Is there a gap in a chain of 3 species with biased exchange?

Each site of an infinite chain has the states |0⟩, |1⟩, |2⟩, and H = Σhᵢ, where hᵢ acts on 2 consecutive sites as P₁ + P₂ + P₃ + (1/2)P₄, with orthogonal projectors on
P₁: |01⟩ − 2|10⟩
P₂: 2|02⟩ − 3|20⟩
P₃: |12⟩ − 2|21⟩
P₄: the span of |11⟩, |22⟩
Bound Δ, the infimum of the positive spectrum over all finite defects and domain walls between zero-energy states.

All bounds are rounded outwards (lower ones down, upper ones up). The percentage after “at least” comes from the printed bounds, and is rounded down.

The moves conserve the counts N(1) and N(2). Up to period 3, the repeating pattern on which no term acts is 0.

Upper bounds. H maps a finite defect in such patterns only to other shapes and positions of it, and any positive level among these is at least Δ (z is the Bloch phase per step, tried at ±1). A search of hundreds of defects for low levels gave these examples:
- …000 1 000… only hops, in steps of 1. On it 5H = 5 − 2z − 2z⁻¹. At z = 1 this is 1/5.
- …000 2 000… only hops, in steps of 1. On it 13H = 13 − 6z − 6z⁻¹. At z = 1 this is 1/13.

On 3 sites, h₁+h₂ splits the strings on which it acts into connected classes:
001 010 100: [[1,−2,0], [−2,5,−2], [0,−2,4]]/5, eigenvalues 0, 3/5, 7/5
002 020 200: [[4,−6,0], [−6,13,−6], [0,−6,9]]/13, eigenvalues 0, 7/13, 19/13
011 101 110 (and 2 more with this spectrum): [[7,−4,0], [−4,10,−4], [0,−4,13]]/10, characteristic polynomial (x − 1)(100x² − 200x + 59), eigenvalues (10 − √41)/10, 1, (10 + √41)/10
012 021 102 120 201 210: [[26,−26,−26,0,0,0], [−26,72,0,0,−30,0], [−26,0,72,−30,0,0], [0,0,−30,58,0,−26], [0,−30,0,0,58,−26], [0,0,0,−26,−26,104]]/65, characteristic polynomial x(x − 2)(325x² − 650x + 252)², eigenvalues 0, (65 − √949)/65 (×2), (65 + √949)/65 (×2), 2
022 202 220: [[21,−12,0], [−12,26,−12], [0,−12,31]]/26, characteristic polynomial (x − 1)(676x² − 1352x + 363), eigenvalues (26 − √313)/26, 1, (26 + √313)/26
111 (and 1 more with this spectrum): 1

Lower bounds. Let εₘ be the least nonzero level of m consecutive terms with open ends. Terms more than 1 apart commute, so their products are ≥ 0, and ‖h‖ ≤ 1. Squaring the block and adding its translates, as Knabe did, then gives Δ ≥ (mεₘ − 1)/(m − 1), which no length below makes positive. Gosset and Mozgunov's weights j(m + 1 − j) on the terms give (28/27)(ε₆ − 3/28) at m = 6. A semidefinite program also finds a γ for which H² − γH splits into positive m-term pieces and positive distant products, so Δ ≥ γ.
m | largest matrix | εₘ ≥ | in the class of | Gosset–Mozgunov | unknowns in the program | γ | seconds
2 | 6 | 0.3195 | 022 | none | 5 | 0.0769230 | 0.05
3 | 12 | 0.2351 | 0022 | none | – | not run | 0.01
4 | 30 | 0.1886 | 00022 | none | – | not run | 0.02
5 | 90 | 0.1601 | 000022 | 0.0188 | – | not run | 0.06
6 | 210 | 0.1413 | 0000022 | 0.0354 | – | not run | 0.4

A short certificate, checked exactly, is M = {h₁,h₂} + ΣᵢΣ_P aᵢ(P) g(P) Pᵢ ≥ 0, where h = Σg(P) P:
projector | g | a₁, a₂ | g − Σa
P₁ | 1 | 2/3, 10/39 | 1/13
P₂ | 1 | 6/13, 6/13 | 1/13
P₃ | 1 | 1/3, 23/39 | 1/13
P₄ | 1/2 | 1/7, 51/182 | 1/13
The anticommutators have total weight 1 at distance 1, as in H², and farther terms commute and have products ≥ 0. So the translates of M add up to at most H² − (1/13)H, and Δ ≥ 1/13. On each class of connected states on which a term acts, M is
001 010 100: [[50,−178,156], [−178,642,−572], [156,−572,520]]/975, characteristic polynomial x(24375x² − 30300x + 224), eigenvalues 0, 0.00744, 1.24
002 020 200: [[24,−60,36], [−60,150,−90], [36,−90,54]]/169, eigenvalues 0 (×2), 228/169
011 101 110: eigenvalues 0.0375, 0.616, 1.80
012 021 102 120 201 210: eigenvalues 0, 0.0110, 0.0217, 1.43, 1.47, …
022 202 220: [[2791,−2772,1008], [−2772,4200,−3612], [1008,−3612,5126]]/4732, eigenvalues 0.00168, 0.580, 1.98
111 (and 1 more with this spectrum): 37/52
112 121 211: eigenvalues 0.00168, 0.605, 1.85
122 212 221: eigenvalues 0.00503, 0.517, 1.93

The certificate meets the last defect's level, so Δ = 1/13 exactly. The level ε₆ exceeds Δ by at least 83%.